Random springs in a harmonic edge-centred diamond lattice: the zero-point energy

Atoms of mass 1 on the infinite edge-centred diamond lattice (a B site divides each bond of a diamond lattice of A sites) have one displacement x each. An A site (1/3 of all) has 4 neighbours, and a B site has 2 neighbours. A bond costs ½K(x_i − x_j)², with K = 1. Independently, with probability 2/3, each bond has its stiffness multiplied by 3.
Bound the quantum ground-state energy per atom, e, with ħ = 1.

Bounds and ranges, including those in percent, are rounded outwards (lower ends down, upper ends up). Gaps and other percentages come from the printed bounds.

Let ξ = 1 or 3 be the factor on a bond's stiffness, so that ξ_k = ⟨ξᵏ⟩ = 7/3, 19/3, 55/3, 163/3, 487/3. With D the force-constant matrix in mass-weighted coordinates, e = ½ tr √D per atom. This is 0.75778 to 0.75789 if every ξ = 1, and 1.31252 to 1.31270 if every ξ = 3. It is jointly concave in the ξ's and, as a trace norm, jointly convex in their square roots. By Jensen's inequality, the uniform crystal with ξ = 7/3 gives e ≤ 1.1577, and that with ξ = 2.214 ≤ ⟨√ξ⟩² gives e ≥ 1.1275. The latter is also the energy of two pure domains, up to rounding.

At most μ₀ = 1 mode per atom can have ω > 0. The moments μ_k = tr Dᵏ per atom are sums over closed walks on the springs. Staying on one has the weight K(1/m_i + 1/m_j), and stepping to another at the same atom ±K/m. Using one bond j times brings a factor ξ_j:
μ₁ = (8/3)ξ₁ = 56/9
μ₂ = (16/3)ξ₂ + (16/3)ξ₁² = 1696/27
μ₃ = (32/3)ξ₃ + 32ξ₁ξ₂ + 8ξ₁³ = 20792/27
μ₄ = (64/3)ξ₄ + (256/3)ξ₁ξ₃ + 48ξ₂² + 96ξ₁²ξ₂ + 8ξ₁⁴ = 832856/81
μ₅ = (128/3)ξ₅ + (640/3)ξ₁ξ₄ + (800/3)ξ₂ξ₃ + 320ξ₁²ξ₃ + 360ξ₁ξ₂² + 160ξ₁³ξ₂ = 11618824/81

Now 2e sums ω over the modes, and μ_k sums ω²ᵏ. By Hölder's inequality, e ≤ ½√(μ₀μ₁) ≤ 1.2473 and e ≥ ½√(μ₁³/μ₂) ≥ 0.9791. Polynomials that are nonnegative for ω ≥ 0 and have no odd power beyond ω, summed over the modes, do better:
(ω − 1.5)²(ω − 3.5)²(ω² + 10ω + 30.25) = ω⁶ − 34.25ω⁴ + 576.4375ω² − 1312.5ω + 833.765625 ≥ 0, so 2625e ≤ 833.765625μ₀ + 576.4375μ₁ − 34.25μ₂ + μ₃, or e ≤ 1.1578.
ω(ω − 2)²(ω − 4)²(11ω³ + 132ω² + 556ω + 864) = 11ω⁸ − 456ω⁶ + 6576ω⁴ − 47360ω² + 55296ω ≥ 0, so 110592e ≥ 47360μ₁ − 6576μ₂ + 456μ₃ − 11μ₄, or e ≥ 1.0820.

Such polynomials with n double roots need the moments up to μ_2n, and the best roots are Gauss nodes. The moments are exact, from an expansion in the fluctuations of ξ with the listed number of terms.
n | μ_2n/μ_(2n−1) | terms | e ≥ | e ≤ | gap/upper bound | seconds from n − 1 to n
2 | 13.4 | 115 | 1.093 | 1.157 | 5.5% | 0.002
3 | 14.3 | 547 | 1.1168 | 1.1448 | 2.4% | 0.004
4 | 14.8 | 2516 | 1.1280 | 1.1407 | 1.1% | 0.008
5 | 15.2 | 11288 | 1.1327 | 1.1396 | 0.61% | 0.03
6 | 15.4 | 49982 | 1.1350 | 1.1389 | 0.34% | 0.2
8 | 15.8 | 963010 | 1.13707 | 1.13854 | 0.13% | 5
In all, 1.13707 ≤ e ≤ 1.13854.

The random mixture lies 0.8% to 1.0% above two pure domains. At other probabilities, with n = 7:
probability | μ₁ | μ₂ | e ≥ | e ≤ | excess over domains
0.1 | 3.2 | 17.28 | 0.8147 | 0.8179 | 0.1% to 0.6%
0.25 | 4 | 28 | 0.9024 | 0.9055 | 0.6% to 1.1%
0.5 | 16/3 | 48 | 1.04462 | 1.04730 | 0.9% to 1.2%
0.75 | 20/3 | 212/3 | 1.18132 | 1.18333 | 0.6% to 0.9%
0.9 | 112/15 | 6416/75 | 1.26034 | 1.26190 | 0.2% to 0.4%